Particular solutions in a convex quadrilateral

The vertices are A(0, 0), B(1, 0), C(4, 1) and D(3, 2), anticlockwise. Enclose the lowest eigenvalues of the continuum −∇² with hard walls.

Bounds are rounded outwards (lower ones down, upper ones up), and the relative error ε is rounded up.

In polar coordinates about a corner, with θ = 0 on the next side and continuous across the polygon, write [ν] = J_ν(3.31r) sin νθ. If ν is a multiple of 180°/angle, this vanishes on both adjacent sides. The sum u of the terms below solves −∇²u = 3.31²u exactly, and is fitted to be small on the walls. Every fit starts from an accurate finite-element estimate of the level.

corner | angle | terms | r, θ at (2.8, 1.2) | value there
A | 33.69° | 0.13[5.343] | 3.046, 23.2° | −0.0203
B | 161.57° | −0.03[1.114] + 0.14[2.228] + 0.35[3.342] + 0.08[4.456] + 0.1[5.571] + 0.68[6.685] − 0.32[7.799] | 2.163, 15.3° | 0.1475
C | 63.43° | 0.58[2.838] − 0.09[5.675] | 1.217, 35.5° | 0.2538
D | 101.31° | 1.2[1.777] + 0.59[3.553] + 0.48[5.330] + 0.02[7.107] | 0.8246, 42.3° | 0.6218

side | u at its midpoint, corner by corner | proved bound on its size along the side
AB | 0.0064 − 0.0175 = −0.0111 | 0.018
BC | 0.019 − 0.018 = 0.001 | 0.024
CD | −0.0038 + 0.0041 = 0.0003 | 0.021
DA | 0.1028 − 0.0990 = 0.0038 | 0.018

On the disc of radius 0.55 about (2.8, 1.2), the angular mean of u is 1.0028 J₀(3.31r), whose square integrates to 1.0028²π×0.55²(J₀² + J₁²), with J₀ = 0.3281 and J₁ = 0.5818 at the rim. So ‖u‖ ≥ 0.652. Then ε = (wall maximum)√area/‖u‖ ≤ 0.024√3/0.652 ≤ 0.064, and Moler–Payne puts a level between 3.31²/(1 ± ε), in [10.2, 11.8]. It is λ₁, since finite elements prove λ₂ ≥ 16.9. Longer sums, with the wavenumber refitted, give:

terms | relative error ε | lower | upper | time
16 | 0.024 | 10.73 | 11.27 | 0.2 s
24 | 0.0064 | 10.92 | 11.07 | 0.3 s
32 | 7.0×10⁻⁵ | 10.9979 | 10.9995 | 0.2 s
40 | 7.0×10⁻⁶ | 10.99859 | 10.99875 | 0.2 s
48 | 2.4×10⁻⁶ | 10.998646 | 10.998699 | 0.3 s

With one corner left out and all 32 terms placed at the others, ε is 0.0025 without D (ν = 1.777), 0.0012 without A (ν = 5.343), 0.0011 without C (ν = 2.838) and 0.00070 without B (ν = 1.114).

Higher levels are enclosed in the same way, and numbered by finite-element bounds on their neighbours.

level | the one before ≤ | the next ≥ | ε, 48 terms | enclosure
2 | 11.0 | 23.4 | 6.9×10⁻⁶ | 17.08327 to 17.08352
3 | 17.1 | 30.5 | 2.3×10⁻⁵ | 23.7327 to 23.7339
4 | 23.8 | 34.2 | 0.00025 | 31.030 to 31.047